Frustrating spins 1/2 on a polyhedron of 12 triangles and 2 quadrilaterals

All 10 sites have spin s = 1/2. H = Σ J Sᵢ·Sⱼ over 22 bonds:
J = 1 on 1–10, 2–5, 2–10, 3–5, 4–5, 4–10, 5–6, 5–7, 5–9, 7–10, 8–10, 9–10
J = x on 1–2, 1–4, 2–3, 3–4, 4–9, 5–10, 6–7, 6–9, 7–8, 8–9
As x rises from 0, bound the first point x* at which the ground state's total spin changes.

Bounds are rounded outwards (lower ones down, upper ones up), and the intercepts and slopes of the states' lines are rounded up. Percentages come from the printed bounds.

Write H = A + xB. For x ≤ 0, Lieb–Mattis applies to the sublattices {1,2,3,4,6,7,8,9} and {5,10}, of spins 8×1/2 = 4 and 2×1/2 = 1, so S = 3. Let E be the lowest energy with S = 3, and F that of the other 5 sectors. Certified diagonalization (<0.1 s) gives, at x = 0:
S | multiplets | energy ≥ | slope ⟨B⟩ ≤
0 | 42 | −2.687 | −1.162
1 | 90 | −3.232 | 0.287
2 | 75 | −3.629 | 1.347
3 | 35 | −3.972 | 2.392
4 | 9 | −0.851 | 2.438
5 | 1 | 2.999 | 2.501

Split B into solvable pieces, with S(…) summing spins:
  0.5 S(1,3)·S(2,4) ≥ −0.5×1×(1 + 1) = −1; likewise S(6,8)·S(7,9)
  0.5 S₄·S(1,3,9) ≥ −0.5×(1/2)×(3/2 + 1) = −0.625; likewise S₉·S(4,6,8)
  0.5 S₂·S(1,3) ≥ −0.5×(1/2)×(1 + 1) = −0.5; likewise S₇·S(6,8)
  S₅·S₁₀ ≥ −(1/2)×(1/2 + 1) = −0.75
Pairs in several pieces get their full J: 2×0.5 = 1 on 1–2, 1–4, 4–9 (and pairs equivalent by symmetry). So B ≥ −2×1 − 2×0.625 − 2×0.5 − 0.75 = −5. By Weyl, F ≥ −3.629 − 5x while E's state at x = 0 gives E ≤ −3.971 + 2.392x, so x* ≥ 0.342/7.392 ≥ 0.0462.

E and F are concave, so they lie above their chords and below their states' lines ⟨A⟩ + x⟨B⟩. The spin holds while one of E's lines is under F's chords, and has changed once one of F's lines is under E's chords. A coarse scan first finds the spin changed at x = 0.5, so start there.
x = 0.5: E ≥ −2.793 with line −3.949 + 2.313x, and F ≥ −3.504 (S = 0) with line −2.324 − 2.358x.
  −3.971 + 2.392x minus F's chord is −0.342 at 0 and 0.729 at 0.5, so x* ≥ 0.5×0.342/1.071 ≥ 0.15.
  S = 2's line from x = 0, −3.628 + 1.347x, minus E's chord is 0.344 at 0 and −0.1615 at 0.5, so x* ≤ 0.5×0.344/0.5055 ≤ 0.35.
x = 0.2: E ≥ −3.496 with line −3.968 + 2.368x, and F ≥ −3.363 (S = 2) with line −3.623 + 1.305x.
  [0, 0.2] is safe: at worst, at 0.2, −3.494 < −3.363.
  −3.968 + 2.368x minus F's chord is −0.1314 at 0.2 and 0.72 at 0.5, so x* ≥ 0.2 + 0.3×0.1314/0.8514 ≥ 0.246.
  −3.623 + 1.305x minus E's chord is 0.134 at 0.2 and −0.1775 at 0.5, so x* ≤ 0.2 + 0.3×0.134/0.3115 ≤ 0.330.
x = 0.35: E ≥ −3.143 with line −3.962 + 2.344x, and F ≥ −3.227 (S = 1) with line −2.873 − 1.008x.
  −3.962 + 2.344x minus F's chord is −0.1302 at 0.2 and 0.0854 at 0.35, so x* ≥ 0.2 + 0.15×0.1302/0.2156 ≥ 0.290.
  −2.873 − 1.008x minus E's chord is 0.4214 at 0.2 and −0.0828 at 0.35, so x* ≤ 0.2 + 0.15×0.4214/0.5042 ≤ 0.326.
x = 0.3: E ≥ −3.26 with line −3.965 + 2.353x, and F ≥ −3.234 (S = 2) with line −3.616 + 1.277x.
  [0.2, 0.3] is safe: at worst, at 0.3, −3.259 < −3.234.
  −3.965 + 2.353x minus F's chord is −0.0251 at 0.3 and 0.08555 at 0.35, so x* ≥ 0.3 + 0.05×0.0251/0.11065 ≥ 0.311.
x = 0.32: E ≥ −3.2126 with line −3.964 + 2.3487x, and F ≥ −3.2247 (S = 2) with line −3.3073 + 0.2586x.
  −3.964 + 2.3487x minus F's chord is −0.02539 at 0.3 and 0.012284 at 0.32, so x* ≥ 0.3 + 0.02×0.02539/0.037674 ≥ 0.3134.
  −3.3073 + 0.2586x minus E's chord is 0.03028 at 0.3 and −0.011948 at 0.32, so x* ≤ 0.3 + 0.02×0.03028/0.042228 ≤ 0.3144.

So 0.3134 ≤ x* ≤ 0.3144. The width is 0.32% of the lower end, and Weyl's bound reached 15% of that end. To first order in x, S = 2 would cross at (−3.629 + 3.972)/(2.392 − 1.347) ≈ 0.328. Classical spins start to cant near 0.308. Further diagonalization finds a ground state with S = 2 at x = 0.315; S = 0 at x = 0.5, 1, 1.5, 2, 3, 5 and 10.